Orientation of ¹²¹Sb³¹P in 100 kV/cm

Treat ¹²¹Sb³¹P as a rigid linear rotor with B = 4.118 GHz. A static field of 100 kV/cm acts on its dipole of 1.5 D (B3LYP/def2-TZVPPD). The coupling is 0.5034 GHz per D·kV/cm. In units of B, rounded, with constants dropped and nuclear spin ignored,

H = J² − 18.3 cos θ,

where θ is the angle between axis and field. The angular momentum J has projection M = 0 on the field. Bound the lowest energy E in this sector, and its ⟨cos θ⟩. All claims are about this model, not about experiment.

Bounds, including derived ones and the tabulated min U and max U, are rounded outwards (lower ones down, upper ones up). Slacks come from the printed numbers.

Put c = cos θ and write the state's θ dependence as f(c). Then H takes f to −(1 − c²)f″ + 2cf′ + (−18.3c)f. Dropping the derivatives gives E ≥ −18.30, from c = 1. The field-free state f = 1 has ⟨c⟩ = 0 and ⟨c²⟩ = 1/3, so E ≤ 0.00.

For f = exp(∫W dc) the local energy is

U = −18.3c + 2cW − (1 − c²)(W′ + W²),

and Barta's inequalities put E between its least and greatest values on [−1, 1]. The least is concave in W, so finding a good polynomial W is a convex problem.

W = 2.8 gives U = −7.84 − 12.7c + 7.84c², with minimum −12.983 at c = 0.81.

W = 3.4284 − 0.6723c gives U ≈ −11.08163 − 6.83337c + 9.28504c² − 4.60983c³ + 0.45199c⁴, with minima −12.7880 at c = 0.7 and −12.7878 at c = 1.

W = 3.6826 − 1.2065c + 0.2926c² gives U ≈ −12.355043 − 2.633886c + 6.331343c² − 7.00967c³ + 3.525085c⁴ − 0.706044c⁵ + 0.085615c⁶, with minima −12.76577 at c = 0.5 and −12.76583 at c = 0.91.

In the table, Ritz's upper bound uses a polynomial f of one degree more than W. Degree 25 gives E ≤ −12.76212876, which is 12.8 below the field-free state's energy. Slack is the distance from min U up to that bound, relative to 12.8. The moments are those of the dual optimum, an uncertified distribution on the lowest points of U.

degree of W | min U | slack | max U | Ritz | ⟨c⟩ | ⟨c²⟩ | time
0 | −12.99 | 1.8% | 13 | −9.6 | 0.835 | 0.698 | 30 ms
1 | −12.788 | 0.20% | 11 | −12.12 | 0.834 | 0.719 | 50 ms
2 | −12.7659 | 0.029% | 8 | −12.681 | 0.834 | 0.721 | 70 ms
3 | −12.76295 | 0.0064% | 7 | −12.7564 | 0.834 | 0.721 | 100 ms
5 | −12.762190 | 0.00048% | 4 | −12.7621234 | 0.834 | 0.721 | 200 ms
7 | −12.7621369 | 6.4×10⁻⁵% | 1 | −12.76212876 | 0.834 | 0.721 | 400 ms

The state of degree 25 has ⟨c⟩ = 0.834 and ⟨c²⟩ = 0.721. Altogether −12.7621369 ≤ E ≤ −12.76212876, or about −52.55 GHz for ¹²¹Sb³¹P. Barta's lower bound is closer than Ritz's upper one at degree 0, 1, 2 and 3. The constant W = 18.3/2 would make U flat, and the bound exact, if the cos²θ coupling were W² ≈ 83.7 in place of 0.

E is concave in the coupling x = 18.3 of cos θ, with slope −⟨cos θ⟩. Lower bounds on either side (each from its own W), with the Ritz bound at x (rounded up), therefore enclose the slope. W of degree 0 gives E ≥ −4.95 at x = 8.3 and E ≥ −21.51 at 28.3, so (−4.95 + 12.76)/10 ≤ ⟨cos θ⟩ ≤ (−12.76 + 21.51)/10, or 0.781 ≤ ⟨cos θ⟩ ≤ 0.875. W of degree 1 gives E ≥ −10.31 at x = 15.3 and E ≥ −15.309 at 21.3, so (−10.31 + 12.762)/3 ≤ ⟨cos θ⟩ ≤ (−12.762 + 15.309)/3, or 0.817 ≤ ⟨cos θ⟩ ≤ 0.849. W of degree 7 gives E ≥ −12.678728 at x = 18.2 and E ≥ −12.845592 at 18.4, so (−12.678728 + 12.762128)/0.1 ≤ ⟨cos θ⟩ ≤ (−12.762128 + 12.845592)/0.1, or 0.83400 ≤ ⟨cos θ⟩ ≤ 0.83464. The mean dipole of ¹²¹Sb³¹P along the field is between 1.25100 and 1.25196 D.

Gaps and ratios use the printed bounds unless stated. Intermediate decimals and uncertified values are each rounded from full precision. The final lower bound is the table's at degree 7.